Two electrons in a prolate quantum dot

Two electrons in a trap with frequencies 2, 2 and 1 have the relative Hamiltonian H = p² + ¼[4(x² + y²) + z²] + λ/r on ℝ³, in oscillator units, with λ = 2. E₁ ≤ E₂ ≤ … are its singlet levels that are odd in z, with angular momentum 1 about that axis.

Bounds, including ρ, are rounded outwards (lower ones down, upper ones up). Gaps come from the printed numbers.

At λ = 0, the levels (i + ½) + 2(j + 1), with i odd and j = 1, 3, …, begin with 5.5 at (1, 1), 7.5 at (3, 1), 9.5 at (1, 3), 9.5 at (5, 1) and 11.5 at (3, 3). The tangent 2/r ≥ 3/2.38 − r²/2.38³ takes 0.2967 off each squared trap frequency, leaving modes 0.8386 and 1.9244. So E₁ ≥ 6.367 from 1.2605 + 1.5 × 0.8386 + 2 × 1.9244 and E₂ ≥ 8.044 from 1.2605 + 3.5 × 0.8386 + 2 × 1.9244.

Trial functions are rᵏ Y(l, m = 1) exp(−0.35r²), with θ the angle from the z axis and |l| ≤ k ≤ D. H sends rᵏ to [l(l + 1) − k(k + 1)]rᵏ⁻² + λrᵏ⁻¹ + (1.4k + 2.1)rᵏ + (0.51 − 0.75 cos²θ)rᵏ⁺², and between l = 2, 4 and 6, cos²θ has diagonal 3/7, 37/77, 27/55 and couplings √(8/147) and √(280/4719).

Levels rise with λ, and if Eₙ₊₁ ≥ ρ, a state with mean η < ρ and variance σ² proves Eₙ ≥ η − σ²/(ρ − η). So start from E₅ ≥ 11.5, and raise λ while the Ritz value of E₄ (D = 28) stays under that.
λ | Ritz values just below η | η − σ²/(ρ − η) | from here on
2 | 6.48, 8.31, 10.20 | 10.3796 − (8.5×10⁻¹²)/(11.5 − 10.3796) | E₄ ≥ 10.379

At λ = 2, take ρ = 10.379. On the lowest three Ritz vectors, each negative eigenvalue μ of H − ρ against (H − ρ)² gives one of Lehmann's lower bounds ρ + 1/μ, from E₃ down. E₁'s gap is relative to its Coulomb shift 0.981.
D | functions | E₃ | E₂ | E₁ | σ² for E₁ | gap | time
4 | 4 | [7.88, 11.04] | [6.46, 8.96] | ≤ 6.530 | 0.25 | – | 7 ms
6 | 9 | [8.17, 10.48] | [6.47, 8.44] | ≤ 6.486 | 0.038 | – | 8 ms
8 | 16 | [8.29, 10.35] | [6.48, 8.33] | [0.19, 6.49] | 0.0039 | 642% | 10 ms
12 | 36 | [9.95, 10.21] | [8.31211, 8.31309] | [6.4806513, 6.4806567] | 2.0×10⁻⁵ | 0.00055% | 20 ms
16 | 64 | [10.2008, 10.2042] | [8.3129417, 8.3129470] | [6.480655469, 6.480655486] | 6.5×10⁻⁸ | 1.7×10⁻⁶% | 30 ms
For E₁ alone, ρ = 8.044 would have served too. E₁'s trial state has weights 0.8627, 0.1264, 0.0102, 0.0006 in l = 2, 4, 6, 8, and under 0.0001 in each other l.